A sum of squares for an Ising model with transverse fields on some sites on two triangles that share a side

Each site has a spin ½ with Pauli matrices X, Y, Z, and a string is a product of these. Enclose the lowest eigenvalue E₀ of
  (a) H = Z₁Z₂ + Z₁Z₃ + 2Z₂Z₃ + Z₂Z₄ + Z₃Z₄ − 4X₃ − 2X₄
  (b) H = Z₁Z₂ + 3Z₁Z₃ + 3Z₂Z₃ + 3Z₂Z₄ + 3Z₃Z₄ − 4X₁ − 2X₂ − X₃
  (c) H = −3Z₁Z₂ − 3Z₁Z₃ + 2Z₂Z₃ − 3Z₂Z₄ − 3Z₃Z₄ − X₃

Bounds are rounded outwards (lower ones down, upper ones up). Unless stated otherwise, percentages come from the rounded numbers as printed.

(a) Giving each term its own lowest eigenvalue, E₀ ≥ −12. The aim is to write the energy as a constant plus squares A†A, whose means cannot be negative. In A†A, two strings with real coefficients leave a cross term only if they commute, and a relative factor i reverses that. Take
  A₁ = 4 + Z₁Z₃ + 2Z₂Z₃ + Z₃Z₄ − 4X₃
    A₁² = 38 + 8Z₁Z₃ + 16Z₂Z₃ + 8Z₃Z₄ − 32X₃ + 4Z₁Z₂ + 2Z₁Z₄ + 4Z₂Z₄
  A₂ = 9 + 2Z₂Z₄ − 8X₄ − Z₁Z₄
    A₂² = 150 + 36Z₂Z₄ − 144X₄ − 18Z₁Z₄ − 4Z₁Z₂
Let W = 9A₁² + A₂², and compare it with the energy term by term:
operator | coefficient in W | in 72H
Z₁Z₂ | 9·4 − 4 = 32 | 72
Z₁Z₃ | 9·8 = 72 | 72
Z₂Z₃ | 9·16 = 144 | 144
Z₂Z₄ | 9·4 + 36 = 72 | 72
Z₃Z₄ | 9·8 = 72 | 72
X₃ | 9·(−32) = −288 | −288
X₄ | −144 | −144
Z₁Z₄ | 9·2 − 18 = 0 | 0
1 | 9·38 + 150 = 492 | 0
So 72H = W − 492 + 40Z₁Z₂. As ⟨W⟩ ≥ 0 and no string's mean exceeds 1 in size, E₀ ≥ (−492 − 40)/72 = −133/18 ≥ −7.3889.

For an upper bound, take these blocks side by side (unnormalized, with Z = 1 on ↑):
  |↑⟩ on site 1, with ⟨Z₁⟩ = 1
  4|↓↑↑⟩ + 3|↓↑↓⟩ + 4|↓↓↑⟩ + 2|↓↓↓⟩ on sites 2, 3 and 4, with ⟨Z₂⟩ = −1, ⟨X₃⟩ = 44/45, ⟨Z₃⟩ = 1/9, ⟨X₄⟩ = 8/9, ⟨Z₂Z₃⟩ = ⟨Z₃Z₄⟩ = −1/9, ⟨Z₂Z₄⟩ = −19/45
A term's mean is the product of its parts' means in the blocks. This gives ⟨H⟩ = −1 + 1/9 + 2·(−1/9) − 19/45 − 1/9 − 4·(44/45) − 2·(8/9) = −22/3 ≤ −7.3333.

Hence −7.3889 ≤ E₀ ≤ −7.3333, a gap of 0.76% of the trial energy's depth below the spectrum's mean (at 0). Numerically (uncertified) E₀ ≈ −7.3436, so the lower bound has 81% of the slack. Of the unrounded lower bound's slack in the ground state, in shares rounded to add up, the squares in turn hold 44%, 56%, and the leftover terms 0%.

(b) Term by term, E₀ ≥ −20. Take
  A₁ = 4 + Z₁Z₂ + 3Z₁Z₃ − 4X₁
    A₁² = 42 + 8Z₁Z₂ + 24Z₁Z₃ − 32X₁ + 6Z₂Z₃
  A₂ = 5Z₂Z₃ + 2Z₃Z₄ + X₃ − 4iY₂Z₃
    A₂†A₂ = 46 + 20Z₂Z₄ − 40X₂ − 8Y₂Y₃
  A₃ = 4 + 2Z₂Z₃ + 4Z₂Z₄ + 5Z₃Z₄ + 2X₃ − iY₂Z₄ − 4iY₃Z₄
    A₃†A₃ = 82 + 56Z₂Z₃ + 52Z₂Z₄ + 72Z₃Z₄ − 24X₃ − 4X₂Z₃Z₄ − 8X₂ + 8Y₂Y₃
Let W = 3A₁² + A₂†A₂ + A₃†A₃:
operator | in W | in 24H
Z₁Z₂ | 3·8 = 24 | 24
Z₁Z₃ | 3·24 = 72 | 72
Z₂Z₃ | 3·6 + 56 = 74 | 72
Z₂Z₄ | 20 + 52 = 72 | 72
Z₃Z₄ | 72 | 72
X₁ | 3·(−32) = −96 | −96
X₂ | −40 − 8 = −48 | −48
X₃ | −24 | −24
Y₂Y₃ | −8 + 8 = 0 | 0
X₂Z₃Z₄ | −4 | 0
1 | 3·42 + 46 + 82 = 254 | 0
So 24H = W − 254 − 2Z₂Z₃ + 4X₂Z₃Z₄. Thus E₀ ≥ (−254 − 2 − 4)/24 = −65/6 ≥ −10.8334.

For an upper bound, take these blocks side by side:
  3|↑↑↓⟩ + |↑↓↑⟩ + 5|↑↓↓⟩ + 2|↓↑↓⟩ + |↓↓↑⟩ + 2|↓↓↓⟩ on sites 1, 2 and 3, with ⟨X₁⟩ = 17/22, ⟨X₂⟩ = 19/22, ⟨Z₂⟩ = −9/22, ⟨X₃⟩ = ⟨Z₂Z₃⟩ = 7/22, ⟨Z₃⟩ = −10/11, ⟨Z₁Z₂⟩ = −4/11, ⟨Z₁Z₃⟩ = −13/22
  |↑⟩ on site 4, with ⟨Z₄⟩ = 1
This gives ⟨H⟩ = −4/11 + 3·(−13/22) + 3·(7/22) + 3·(−9/22) + 3·(−10/11) − 4·(17/22) − 2·(19/22) − 7/22 = −113/11 ≤ −10.2727.

Hence −10.8334 ≤ E₀ ≤ −10.2727, a gap of 5.5% of the trial energy's depth below the spectrum's mean (at 0). Numerically E₀ ≈ −10.3805, so the lower bound has 81% of the slack. The squares hold 54%, 9%, 16%, and the leftover terms 21%.

(c) Term by term, E₀ ≥ −15. H is unchanged by the site permutation (1 4). Average the ground state over the group that this generates, and write ≃ between operators that then have equal means. Then H ≃ −6Z₁Z₂ − 6Z₁Z₃ + 2Z₂Z₃ − X₃. Take
  A₁ = 2 + 4Z₂Z₃ − 6Z₂Z₄ − iZ₂Y₃
    A₁†A₁ = 57 + 16Z₂Z₃ − 24Z₂Z₄ − 48Z₃Z₄ − 8X₃ ≃ 57 + 16Z₂Z₃ − 24Z₁Z₂ − 48Z₁Z₃ − 8X₃
Let W = A₁†A₁:
operator | in W | in 8H
Z₁Z₂ | −24 | −48
Z₁Z₃ | −48 | −48
Z₂Z₃ | 16 | 16
X₃ | −8 | −8
1 | 57 | 0
So 8H ≃ W − 57 − 24Z₁Z₂. Thus E₀ ≥ (−57 − 24)/8 = −81/8 = −10.125.

For an upper bound, take these blocks side by side:
  7|↑↑⟩ + |↑↓⟩ on sites 1 and 3, with ⟨Z₁⟩ = 1, ⟨X₃⟩ = 7/25, ⟨Z₃⟩ = ⟨Z₁Z₃⟩ = 24/25
  |↑↑⟩ on sites 2 and 4, with ⟨Z₂⟩ = ⟨Z₄⟩ = ⟨Z₂Z₄⟩ = 1
This gives ⟨H⟩ = −3 − 3·(24/25) + 2·(24/25) − 3 − 3·(24/25) − 7/25 = −10.12.

Hence −10.125 ≤ E₀ ≤ −10.12, a gap of 0.049% of the trial energy's depth below the spectrum's mean (at 0). Numerically E₀ ≈ −10.12311, so the upper bound has 62% of the slack.